34 electrons in a three-dimensional parabolic dot

N = 34 electrons have H = Σ½(pᵢ² + rᵢ²) + ΣV(rᵢⱼ) on ℝ³, in oscillator units, with V = 1/r for each of 561 pair distances r. This is Hooke's atom with ω = 1 in atomic units. E is the ground-state energy.

Bounds are rounded outwards (lower ones down, upper ones up). Gaps come from the printed numbers.

Filling shells gives 2 × 1.5 + 6 × 2.5 + 12 × 3.5 + 14 × 4.5 = 123 for V = 0, of which 121.5 is internal. Keeping fractions x of the internal kinetic energy and y of the trap leaves 121.5√(xy).

Tangent: convexity in r² gives 1/r ≥ 3/(2 × 3.65) − r²/(2 × 3.65³). Over 561 pairs that uses 34 × 1/3.65³ = 0.69920 of the trap, so E ≥ 1.5 + 121.5√0.30080 + 841.5/3.65, at least 298.68.

Pairs: give them 0.15 of the kinetic energy and 0.75 of the trap, as 0.3p²/34 + 0.75r²/68 + 1/r each. Its levels are certified to be at least 0.4379 if even and 0.4393 if odd, and the Young diagram [2¹⁷] allows the most even pairs, (561 − 255)/2 = 153. So E ≥ 1.5 + 121.5√(0.85 × 0.25) + 153 × 0.4379 + 408 × 0.4393 ≥ 303.74. Giving them everything, as Hall and Post do, yields 295.16.

Onsager: centre a countercharge 34 on the centre of mass, ρ = 0, filling a ball of radius 3.6. Its potential is at least 51(1 − ρ²/38.88)/3.6, and its self-energy is 693.6/3.6. Spreading each electron in a ball of radius 3.6/∛34 costs at most 0.9∛34/3.6. As field energy is positive, ΣV + 0.72874 × ½Σρᵢ² ≥ 1 × (289.000 − 27.537) up to rounding, so E ≥ 1.5 + 121.5√0.27126 + 261.463, at least 326.24.

From above, average the C(20, 14) determinants of least quanta at internal frequency Ω. By relative quanta q, with 1/r in units of √(Ω/2π):
q | pairs | ⟨1/r⟩ | product
0 | 13225/304 | 2 | 87.007
1 | 3789/19 | 4/3 | 265.895
2 | 5271/76 | 7/6 | 80.914
3 | 6225/38 | 1 | 163.816
4 | 10425/304 | 11/12 | 31.435
5 | 882/19 | 5/6 | 38.684
6 | 637/152 | 25/32 | 3.274
The sum is 671.025, so the energy is 1.5 + 60.75(Ω + 1/Ω) + 267.700√Ω, and Ω = 0.49 gives E ≤ 342.64.

Relative to the shift 342.64 − 123, the gaps are 20% for the tangent, 18% for pairs and 7.5% for Onsager, so 326.24 ≤ E ≤ 342.64.

For other N:
N | free | tangent point | tangent bound | radius | Onsager | Ω | upper
17 | 49.5 | 3.05 | 98.77 | 3 | 104.29 | 0.58 | 111.26
33 | 118.5 | 3.65 | 284.81 | 3.55 | 310.68 | 0.5 | 326.53
35 | 127.5 | 3.7 | 312.75 | 3.6 | 342.10 | 0.49 | 359.05
68 | 304 | 4.4 | 913.95 | 4.35 | 1026.90 | 0.4 | 1064.12